He⁺ at 4 bohr from a hard wall, in an electric field of 0.02, m = 2: a moment bootstrap for the energy, and which identities to add

An electron moves at distance r from a nucleus of charge 2 fixed at the origin. An electric field of 0.02 is parallel to z. A hard wall confines it to z ≥ −4. E is the lowest level with angular momentum 2 about the z axis. In atomic units
  H = −∇²/2 + V, with V = z/50 − 2/r.
A large variational calculation gives E ≈ −0.204119 (computed). The task is to prove a lower bound without a basis set.

The configurations are |z| ≤ r with z ≥ −4. The lowest state is unique and has no nodes beyond those that its symmetry forces, so it is χ times a function of r and z, where χ = (x + iy)². As ∇²χ = 0, ∇²(χf) = χΔf, where Δf = ∇²f + 2∇χ·∇f/χ. Then
  |∇r|² = 1, |∇z|² = 1, ∇r·∇z = z/r, Δr = 6/r, Δz = 0.

Let ψ be the lowest state, ⟨X⟩ the mean of X with weight |ψ|², and g = ∇ ln(ψ/χ). For any function f, ⟨f(H − E)⟩ = 0, which after integrating by parts reads
  ⟨f|g|²/2 + f(V − E) − Δf/4⟩ = 0.
For any vector field Y, integrating by parts gives
  ⟨Y·g + div Y/2⟩ = 0,
where div includes the weight |χ|², so that div(h∇v) = ∇h·∇v + hΔv. Here Y and ∇f must stay bounded near the charges, have no jumps, and grow at most like a power, so that no boundary term is left. The bootstrap keeps a few of these identities, forgets that they come from a wave function, and allows any probability distribution of the configuration and of g that satisfies them. The bound is the lowest energy of any allowed distribution. An identity that this distribution already satisfies can't improve it alone. One that it violates may not either, if other distributions tie with it. To prove a bound, add the identities with multipliers, so that f and Y become sums. Completing the square in g gives
  ⟨f(V − E) − Δf/4 + div Y/2 − |Y|²/(2f)⟩ ≤ 0, provided that f ≥ 0.
So if the function in these brackets is nowhere negative with E₀ in place of E, then (E − E₀)⟨f⟩ ≥ 0, and E ≥ E₀. “Proved” means that this was verified rigorously for all configurations by Bernstein subdivision. Proved bounds are rounded down, and the gaps and their percentages come from the bounds and E as printed. Limits are for ε → 0⁺, and a vanishing probability can still add to a mean that is large there. The distributions are rounded, so they meet even the kept identities only to within about 3% of their terms.

Each round scans a list of 28 simple identities for single additions, taking each f with its matching Y. It also looks for groups, by adding all the identities up to some degree and, if they gain, dropping the least useful in turn. It sets aside additions that gain too little, are numerically doubtful, or would bring more than 6 new identities or 17 in all. Of the rest it keeps the one with the largest estimate of ln(old gap/new gap)/(n + 1), even if another has a better bound. Here n is the number of identities added, and the gap is to the computed E. Any other additions shown are picked afterwards, and only if their bounds are worse and don't nearly tie. The tests on the distributions also come afterwards, and play no part in the choice.

Start with (1) and (2):
  (1) f = 1: ⟨|g|²⟩/2 + ⟨z⟩/50 − 2⟨1/r⟩ − E = 0.
  (2) Y = ∇r: ⟨∇r·g⟩ + 3⟨1/r⟩ = 0.
With f = 1 and Y = 0.667∇r, E ≥ −0.303 is proved, which leaves a gap of 0.099 to the computed E.
The allowed distribution with the lowest energy is about this one (computed), which no wave function has:
  probability 0.8 at r = 4, z = −4 (at the wall, along −z), with g = −0.667∇r
  probability 0.2 at r = 9, z = −4 (at the wall, at 116° to +z), with g = −0.667∇r

Round 1. Some of the candidate identities, tested on this distribution with E = −0.303:
  (3) Y = ∇z: ⟨∇z·g⟩ = 0.
    Here the left side is 0.593.
  (4) f = r: ⟨r|g|²⟩/2 − 3⟨1/r⟩/2 − 2 + ⟨rz⟩/50 − E⟨r⟩ = 0.
    Here the left side is 1.11 − 0.33 − 2.00 − 0.40 + 1.52 ≈ −0.10.
  (5) f = z: ⟨z|g|²⟩/2 + ⟨z²⟩/50 − 2⟨z/r⟩ − E⟨z⟩ = 0.
    Here the left side is −0.89 + 0.32 + 1.78 − 1.21 ≈ 0.00.
  (6) Y = z∇r: ⟨z∇r·g⟩ + 7⟨z/r⟩/2 = 0.
    Here the left side is 2.67 − 3.11 ≈ −0.44.
  (7) f = rz: ⟨rz|g|²⟩/2 − 2⟨z/r⟩ − 2⟨z⟩ + ⟨rz²⟩/50 − E⟨rz⟩ = 0.
    Here the left side is −4.45 + 1.78 + 8.00 + 1.60 − 6.06 ≈ 0.87.
  (8) Y = rz∇r: ⟨rz∇r·g⟩ + 4⟨z⟩ = 0.
    Here the left side is 13.3 − 16.0 ≈ −2.7.
Adding identities to those kept so far would give (computed):
  (3) and (4): E ≥ −0.265
  (5) and (6): no gain (meaning under about 1% of what is left to gain)
  (7) and (8): no gain
Keep (3) and (4). Leaving one of them out would give, for example (computed):
  (3) alone: no gain
  (4) alone: no gain
With f = 1 + 0.03r and Y = 0.75∇r + 0.13∇z, E ≥ −0.266 is proved, which leaves a gap of 0.062.

Round 2. Some of the candidate identities:
  (9) f = z²: ⟨z²|g|²⟩/2 − 1/2 − 2⟨z²/r⟩ + ⟨z³⟩/50 − E⟨z²⟩ = 0.
  (10) f = z³: ⟨z³|g|²⟩/2 − 3⟨z⟩/2 − 2⟨z³/r⟩ + ⟨z⁴⟩/50 − E⟨z³⟩ = 0.
  (11) Y = z³∇r: ⟨z³∇r·g⟩ + 9⟨z³/r⟩/2 = 0.
  (12) Y = z³∇z: ⟨z³∇z·g⟩ + 3⟨z²⟩/2 = 0.
  (13) Y = z∇z: ⟨z∇z·g⟩ + 1/2 = 0.
  (14) f = r²: ⟨r²|g|²⟩/2 − 7/2 − 2⟨r⟩ + ⟨r²z⟩/50 − E⟨r²⟩ = 0.
  (15) Y = r²∇r: ⟨r²∇r·g⟩ + 4⟨r⟩ = 0.
  (16) Y = r∇r: ⟨r∇r·g⟩ + 7/2 = 0.
Adding identities to those kept so far would give (computed):
  (5), (6), (9), (10), (11) and (12): E ≥ −0.229
  (13): E ≥ −0.259
  (14) and (15): no gain
  (16): E ≥ −0.264
Keep (5), (6), (9), (10), (11) and (12). Leaving one of them out would give, for example (computed):
  (5), (6), (9), (10) and (11) alone: E ≥ −0.239
  (5), (6), (9), (10) and (12) alone: E ≥ −0.232
With f = 1 + 0.002r + 0.06z − 0.009z² + 0.005z³ and Y = (0.673 + 0.07z + 0.002z³)∇r + (0.144 + 0.0015z³)∇z, E ≥ −0.23 is proved, which leaves a gap of 0.026.
One more round was tried, but did not end in a better proved bound.

With 10 identities, the gap is 26% of the first one.